Bounds along a uniform stretch of H₆⁴⁺ (pentagonal pyramid)

Two electrons move in the continuum around fixed nuclei: H(1) is the apex of a pentagonal pyramid with every edge R, and H(2), H(3), H(4), H(5) and H(6) go round its base. In atomic units Ĥ = h₁ + h₂ + 1/r₁₂ + 13.0901…/R, with h = −∇²/2 − 1/r_H(1) − 1/r_H(2) − 1/r_H(3) − 1/r_H(4) − 1/r_H(5) − 1/r_H(6), and the last term of Ĥ is the Coulomb energy among the centres. A third electron is also added, with its own h and repulsions. The point group is C5v, with H(1) at (0, 0, 0.44)R and H(2) at (0.85, 0, −0.09)R and the others placed by symmetry. Enclose the lowest singlet, triplet, doublet and quartet at R = 1.25, 2 and 3, and the two-electron levels between those sizes.

Bounds are rounded outwards (lower ones down, upper ones up), with a²L rounded down and the tangents' coefficients up. Gaps come from the printed numbers.

Certified lower bounds on the lowest few levels of h are:

R | 1a₁ | 1e₁ | 2a₁ | 1e₂ | 3a₁
1.25 | −4.568 | −3.303 | −2.797 | −2.117 | −2.172
2 | −3.1823 | −2.5587 | −2.2635 | −1.9526 | −1.8122
3 | −2.2978 | −1.9704 | −1.8501 | −1.6919 | −1.4839

The electrons' repulsion is positive, so filling those levels gives a lower bound, called bare. Bazley's bound restores part of the repulsion, by the Cauchy–Schwarz inequality 1/r₁₂ ≥ (Q r₁₂ Q)⁻¹ on a set Q of orbital pairs. Correlated Gaussians give the upper bound. If that lies below Bazley's bound ρ on the next level of the same symmetry (or a later one, if several are treated together), their residual, weighted by the inverse kinetic energy, gives a third lower bound (Temple and Lehmann). The lowest singlet has no node and so is totally symmetric, while for other spins the lower bounds are taken over every symmetry and Gaussians are tried in the likeliest. The leading configurations' weights are uncertified. These first tables omit the Coulomb energy among the centres, and give in brackets the gap to the upper bound as a share of the trial function's mean electron repulsion W.

R | lowest singlet found | W | bare | Bazley | ρ | best enclosure
1.25 | ¹A₁ (1a₁)² 97% | 0.821 | −9.136 | −8.274 (3.7%) | −6.609 | [−8.2433795, −8.2432861] (0.011%)
2 | ¹A₁ (1a₁)² 95% | 0.554 | −6.3646 | −5.7642 (3.2%) | −4.86 | [−5.746701, −5.746531] (0.031%)
3 | ¹A₁ (1a₁)² 89%, 1a₁ 2a₁ 5% | 0.380 | −4.5956 | −4.1597 (2.4%) | −3.702 | [−4.1504513, −4.1504008] (0.013%)

R | lowest triplet found | W | bare | Bazley | ρ | best enclosure
1.25 | ³E₁ 1a₁ 1e₁ 99% | 0.580 | −7.871 | −7.278 (1.6%) | −5.866 | [−7.269239, −7.268773] (0.080%)
2 | ³E₁ 1a₁ 1e₁ 98% | 0.410 | −5.7410 | −5.3195 (1.5%) | −4.404 | [−5.313627, −5.313221] (0.099%)
3 | ³E₁ 1a₁ 1e₁ 97% | 0.293 | −4.2682 | −3.9627 (1.7%) | −3.52 | [−3.957833, −3.957708] (0.043%)

R | lowest doublet found | W | bare | Bazley | ρ | best enclosure
1.25 | ²E₁ | 2.015 | −12.439 | −10.305 (2.8%) | −9.154 | [−10.2670, −10.2486] (0.91%)
2 | ²E₁ | 1.399 | −8.9233 | −7.418 (2.6%) | −6.651 | [−7.4087, −7.3821] (1.9%)
3 | ²E₁ | 0.971 | −6.5660 | −5.486 (2.1%) | −5.124 | [−5.486, −5.4653] (2.1%)

R | lowest quartet found | W | bare | Bazley | ρ | best enclosure
1.25 | ⁴A₂ | 1.676 | −11.174 | −9.428 (1.3%) | −8.171 | [−9.41057, −9.40691] (0.22%)
2 | ⁴A₂ | 1.197 | −8.2997 | −7.051 (1.4%) | −6.2 | [−7.03866, −7.03438] (0.36%)
3 | ⁴A₂ | 0.853 | −6.2386 | −5.337 (1.3%) | −4.886 | [−5.33500, −5.32561] (1.1%)

R | triplet − singlet with Bazley's bounds | with the best
1.25 | [0.9652861, 1.005227] | [0.9740471, 0.9746065]
2 | [0.427031, 0.450979] | [0.432904, 0.433480]
3 | [0.1877008, 0.201992] | [0.1925678, 0.1927433]

Scaling lengths by R turns R²Ĥ into a kinetic energy plus R times a fixed potential, so for the total energy R²E is concave. At each size a, adding the centres' unrounded energy gives totals L ≤ E ≤ U. Chords of a²L bound R²E from below, and the trial function, of kinetic energy T, gives the tangent a²T + a(U − T)R from above. U is raised by 0.0001, which covers the rounding of T for R ≥ a/2.

a | singlet [L, U] | T | a²L | tangent | halfway to the next size
1.25 | [2.2287, 2.2290] | 2.1400 | 3.4823 | 3.3438 + 0.1113R | E(1.625) ∈ [1.264, 1.325]
2 | [0.7983, 0.7987] | 1.2026 | 3.1932 | 4.8104 − 0.8078R | E(2.5) ∈ [0.408, 0.446]
3 | [0.2129, 0.2131] | 0.7911 | 1.9161 | 7.1199 − 1.7340R | —

a | triplet [L, U] | T | a²L | tangent | halfway to the next size
1.25 | [3.2028, 3.2035] | 2.7266 | 5.0043 | 4.2604 + 0.5962R | E(1.625) ∈ [1.880, 1.963]
2 | [1.2314, 1.2320] | 1.5724 | 4.9256 | 6.2896 − 0.6808R | E(2.5) ∈ [0.686, 0.732]
3 | [0.4055, 0.4058] | 1.0184 | 3.6495 | 9.1656 − 1.8378R | —